Bounds on the magnetization curve of the spin-1 Heisenberg antiferromagnet on the simplex-decorated NbO net, J = (1, 3/4, 3/4)

Spins 1 sit on the infinite NbO net with every site replaced by a fully connected group of sites, one for each of its bonds. Its 3D cell has twelve sites (A1 to A12), and A7(−1,−1,0) is A7 shifted by (−1,−1,0) cells. Each cell's 24 bonds form three symmetry classes:
class 1, J₁ = 1: A1–A3, A1–A4, A2–A3, A2–A4, A5–A6, A5–A8, A6–A7, A7–A8, A9–A10, A9–A12, A10–A11, A11–A12 (making squares)
class 2, J₂ = 3/4: A1–A2, A3–A4, A5–A7, A6–A8, A9–A11, A10–A12 (making dimers)
class 3, J₃ = 3/4: A1–A7(−1,−1,0), A2–A5, A3–A9, A4–A11(−1,0,−1), A6–A10(0,1,0), A8–A12(0,0,−1) (making dimers)
H = Σ J Sᵢ·Sⱼ − h Σ Sᶻᵢ counts each bond once, with ħ = 1. Bound the ground-state energy per site e at every h ≥ 0, and the field h* at which all spins become polarized.

Decimal bounds and ranges are rounded outwards (lower ends down, upper ends up). Gaps come from the rounded bounds.

Let c₁, c₂, c₃ be the mean of ⟨S·S⟩ over each class, and m that of ⟨Sᶻ⟩. Then e = c₁ + (3/8)c₂ + (3/8)c₃ − hm. A piece with total spin T has Tᶻ ≤ T, so any rising line under its levels, plotted against T, is an operator inequality in Tᶻ. Averaged over the piece's symmetry copies, it holds for these means in any state. S₁, S₂, … are a piece's spins as listed, and a sum of spins shares its letter with its quantum number.

The bond A1–A3 has levels −2, −1, 1 at T = 0, 1, 2, so c₁ ≥ max[−2, 2m − 2, 4m − 3].
The bond A1–A2 likewise gives c₂ ≥ max[−2, 2m − 2, 4m − 3].
The bond A1–A7(−1,−1,0) likewise gives c₃ ≥ max[−2, 2m − 2, 4m − 3].
(a) On the tetrahedron {A1, A2, A3, A4}, T = S₁+S₂+S₃+S₄ gives S₁·S₂ + S₁·S₃ + S₁·S₄ + S₂·S₃ + S₂·S₄ + S₃·S₄ = (1/2)T(T+1) − 4. Its lowest level for each T is −4, −3, −1, 2, 6 at T = 0, 1, 2, 3, 4, and Tᶻ averages to 4m. So
  4c₁ + 2c₂ ≥ max[−4, 4m − 4, 8m − 5, 12m − 7, 16m − 10].
(b) On the 5-site piece {A1, A7(−1,−1,0), A2, A3, A4}, K = S₃+S₄+S₅, L = S₂+K and T = S₁+L give 2S₁·L + S₃·S₄ + S₃·S₅ + S₄·S₅ = T(T+1) − L(L+1) + (1/2)K(K+1) − 5. Its lowest level for each T is −7, −8, −8, −7, 1, 11 at T = 0, 1, 2, 3, 4, 5, and Tᶻ averages to 5m. So
  6c₁ + 3c₂ + 2c₃ ≥ max[−8, 5m − 10, 40m − 31, 50m − 39].

Minimizing e under these, with c₁ ≤ 1, c₂ ≤ 1, c₃ ≤ 1 and |m| ≤ 1, gives a broken line:
h | optimal c₁, c₂, c₃ | optimal m | e ≥
0 to 1/12 | −7/6, 1, −2 | 0 | −37/24
1/12 to 7/4 | −13/10, 1, −8/5 | 1/5 | −61/40 − (1/5)h
7/4 to 11/4 | −5/4, 1, −3/2 | 1/4 | −23/16 − (1/4)h
11/4 to 9/2 | −3/4, 1, −1 | 1/2 | −3/4 − (1/2)h
9/2 to 11/2 | 0, 1, 0 | 3/4 | 3/8 − (3/4)h
above 11/2 | 1, 1, 1 | 1 | 7/4 − h
As e is concave in h, and its slope is at least −1, only the corners need proof, each by a positive combination of the inequalities. For example:
  h = 0: e = (1/8)(−c₂) + (1/24)c₃ + (1/6)(6c₁ + 3c₂ + 2c₃) ≥ −1/8 − 1/12 − 4/3 = −37/24
  h = 11/4: e = (1/8)(−c₂) + (3/8)(c₃ − 2m) + (1/2)(2c₁ + c₂ − 4m) ≥ −1/8 − 3/4 − 5/4 = −17/8
  h = 11/2: e = (1/4)(c₁ − 4m) + (3/8)(c₃ − 4m) + (3/8)(2c₁ + c₂ − 8m) ≥ −3/4 − 9/8 − 15/8 = −15/4

Trial states give upper bounds. In the cone state the spins have azimuth 0° at A1, 0° at A2, 180° at A3, 180° at A4, 180° at A5, 0° at A6, 180° at A7, 0° at A8, 0° at A9, 180° at A10, 0° at A11, 180° at A12 in every cell, and one polar angle θ. So e ≤ −sin²θ + (7/4) cos²θ − h cos θ, which is least at cos θ = (2/11)h, up to 1.
State 1 has all spins up: c₁ = 1, c₂ = 1, c₃ = 1 and m = 1, so e ≤ 7/4 − h.

The pieces are added one at a time below. Gaps are relative to 1.000, the size of the trial energy at h = 0. The last column is what the inequalities allow once e is at most the trial energy, before that is rounded.
h | e ≥ from bonds | with (a) | with (b) | e ≤ | gap | m over its saturated value
0 | −3.500 | −1.875 | −1.542 | −1.000 (cone) | 54% | ≤ 0.41
1 | −3.500 | −1.875 | −1.725 | −1.090 (cone) | 64% | ≤ 0.55
2 | −3.500 | −1.938 | −1.938 | −1.363 (cone) | 58% | ≤ 0.66
3 | −3.500 | −2.250 | −2.250 | −1.818 (cone) | 43% | 0.09 to 0.78
4 | −3.750 | −2.750 | −2.750 | −2.454 (cone) | 30% | 0.26 to 0.87
5 | −4.250 | −3.375 | −3.375 | −3.272 (cone) | 10% | 0.54 to 0.96

Above h = 11/2 the lower bound equals the polarized state's energy, so h* ≤ 11/2 = 5.5. The cone is lower than that state up to h = 11/2. So h* = 11/2 exactly.